Borromean windows of AAABB and its parts, in two-Yukawa wells

Particles move in the three-dimensional continuum at zero total momentum, with H = Σkᵢpᵢ² + gΣxᵢⱼ v(rᵢⱼ), p = −i∇ and v(r) = 2.5 exp(−2r)/r − exp(−r)/r. Here k = ħ²/2m is 1 for A and 1/5 for B, and x is 0 for AA, 1 for AB and 0 for BB. Like particles are bosons. For AAB, ABB, AAAB, AABB and AAABB, numbered as written, bound the critical g above which H has negative spectrum. Which can be bound while none of their parts is?

Bounds are rounded outwards (lower ones down, upper ones up), which can only narrow a proved window. The table's ratios come from the printed bounds, and are also rounded outwards.

Counting nodes at zero energy shows that p² + gv first binds at g₀ ∈ [7.5426, 7.5427]. So a pair binds at g₀(kᵢ + kⱼ)/x, which is in [9.051, 9.052] for AB.
If the kinetic energy T is at least Σaᵢⱼpᵢⱼ², with each pᵢⱼ conjugate to rᵢⱼ, then H ≥ 0 for g ≤ g₀ min(a/x). The naive shares (kᵢ + kⱼ)/(number of bodies − 1) drop each pair's overall motion, and Hall and Post's (kᵢ + kⱼ)(mᵢ + mⱼ)/Σm do not. Better still, take a simplex with squared edges Dᵢⱼ, put (Dⱼₗ − Dᵢₗ)/2Dᵢⱼ of each spectator's pₗ into pᵢⱼ, match T whenever pᵢ = −pⱼ and the rest vanish, and tune D until a is nearly proportional to x. Shares and their equations are exact rationals, used unrounded, and decimals of a/x are rounded down. In the other direction, a trial state has negative energy above g = ⟨T⟩/⟨−Σxv⟩.

AAB. For AB, the naive a/x = 3/5 gives 4.525, and Hall and Post's 36/35 gives 7.758. Edges D₁₂ = 64 and D₁₃ = 35 give p₁₂ = (p₁ − p₂)/2 and p₁₃ = (p₁ − p₃)/2 − (29/70)p₂. Matching needs
a₁₂ + (2048/1225) a₁₃ = 2
(1/4) a₁₂ + (1234/1225) a₁₃ = 6/5
so T = (26/1805) p₁₂² + (1715/1444) (p₁₃² + p₂₃²). Now a/x ≥ 1.187, and nothing binds up to 8.953.

ABB. For AB, the naive a/x = 3/5 gives 4.525, and Hall and Post's 0.6545 gives 4.936. Edges D₁₂ = 26 and D₂₃ = 24 give p₁₂ = (p₁ − p₂)/2 − (1/26)p₃ and p₂₃ = (p₂ − p₃)/2. Matching needs
1.2899 a₁₂ + (1/4) a₂₃ ≈ 1.2
0.4260 a₁₂ + a₂₃ ≈ 0.4
so T = 0.9295 (p₁₂² + p₁₃²) + 0.004 p₂₃². Now a/x ≥ 0.9295, and nothing binds up to 7.010.

AAAB. For AB, the naive a/x = 2/5 gives 3.017, and Hall and Post's 9/10 gives 6.788. Edges D₁₂ = 79 and D₁₄ = 43 give p₁₂ = (p₁ − p₂)/2 and p₁₄ = (p₁ − p₄)/2 − (18/43)(p₂ + p₃). Matching needs
(3/2) a₁₂ + 1.6877 a₁₄ ≈ 2
(1/2) a₁₂ + 1.0133 a₁₄ ≈ 1.2
so T ≈ 0.00192 (p₁₂² + p₁₃² + p₂₃²) + 1.183 (p₁₄² + p₂₄² + p₃₄²). Now a/x ≥ 1.183, and nothing binds up to 8.922.

AABB. For AB, the naive a/x = 2/5 gives 3.017, and Hall and Post's 3/5 gives 4.525. Edges D₁₂ = 121, D₁₃ = 77 and D₃₄ = 54 give p₁₂ = (p₁ − p₂)/2, p₁₃ = (p₁ − p₃)/2 − (2/7)p₂ − (23/154)p₄ and p₃₄ = (p₃ − p₄)/2. Matching needs
a₁₂ + (121/49) a₁₃ = 2
(1/4) a₁₂ + 1.4862 a₁₃ + (1/4) a₃₄ ≈ 1.2
0.4918 a₁₃ + a₃₄ ≈ 0.4
so T ≈ 0.01355 p₁₂² + 0.8044 (p₁₃² + p₁₄² + p₂₃² + p₂₄²) + 0.004364 p₃₄². Now a/x ≥ 0.8044, and nothing binds up to 6.067.

AAABB. For AB, the naive a/x = 3/10 gives 2.262, and Hall and Post's 0.5538 gives 4.177. Edges D₁₂ = 96, D₁₄ = 59 and D₄₅ = 35 give p₁₂ = (p₁ − p₂)/2, p₁₄ = (p₁ − p₄)/2 − (37/118)(p₂ + p₃) − (12/59)p₅ and p₄₅ = (p₄ − p₅)/2. Matching needs
(3/2) a₁₂ + 2.6475 a₁₄ ≈ 2
(1/2) a₁₂ + 1.5886 a₁₄ + (1/4) a₄₅ ≈ 1.2
0.5279 a₁₄ + a₄₅ ≈ 0.4
so T ≈ 0.001051 (p₁₂² + p₁₃² + p₂₃²) + 0.7548 (p₁₄² + p₁₅² + p₂₄² + p₂₅² + p₃₄² + p₃₅²) + 0.001551 p₄₅². Now a/x ≥ 0.7548, and nothing binds up to 5.693.

Sums of correlated Gaussians (their number and time in brackets) give upper bounds. A cluster also has negative spectrum once any part of it does, which gives the better upper bound 9.052 for AAB (from AB) and 9.052 for AAAB (from AB). The last column is the critical g relative to the g at which one of the cluster's pairs first binds, so it is at most 1.
cluster | critical g ≥ | ≤, small basis | ≤, large basis | ratio
AAB | 8.953 | 9.114 (8, 0.2 s) | 9.069 (32, 1.3 s) | [0.989, 1.000]
ABB | 7.010 | 8.312 (8, 0.1 s) | 8.227 (32, 1.3 s) | [0.774, 0.909]
AAAB | 8.922 | 9.432 (6, 0.2 s) | 9.079 (28, 4.9 s) | [0.985, 1.000]
AABB | 6.067 | 7.561 (10, 0.5 s) | 7.498 (48, 13 s) | [0.670, 0.829]
AAABB | 5.693 | 7.222 (6, 1.1 s) | 7.121 (28, 19 s) | [0.628, 0.787]
For AAB no window below the pair's 9.051 is proved. ABB is bound with no bound part for 8.227 < g ≤ 9.051. For AAAB no window below the pair's 9.051 is proved. AABB has negative spectrum before any pair does, but ABB is only excluded up to 7.010, so which of them binds first is undecided. AAABB has negative spectrum before any pair does, but AABB is only excluded up to 6.067, so which of them binds first is undecided.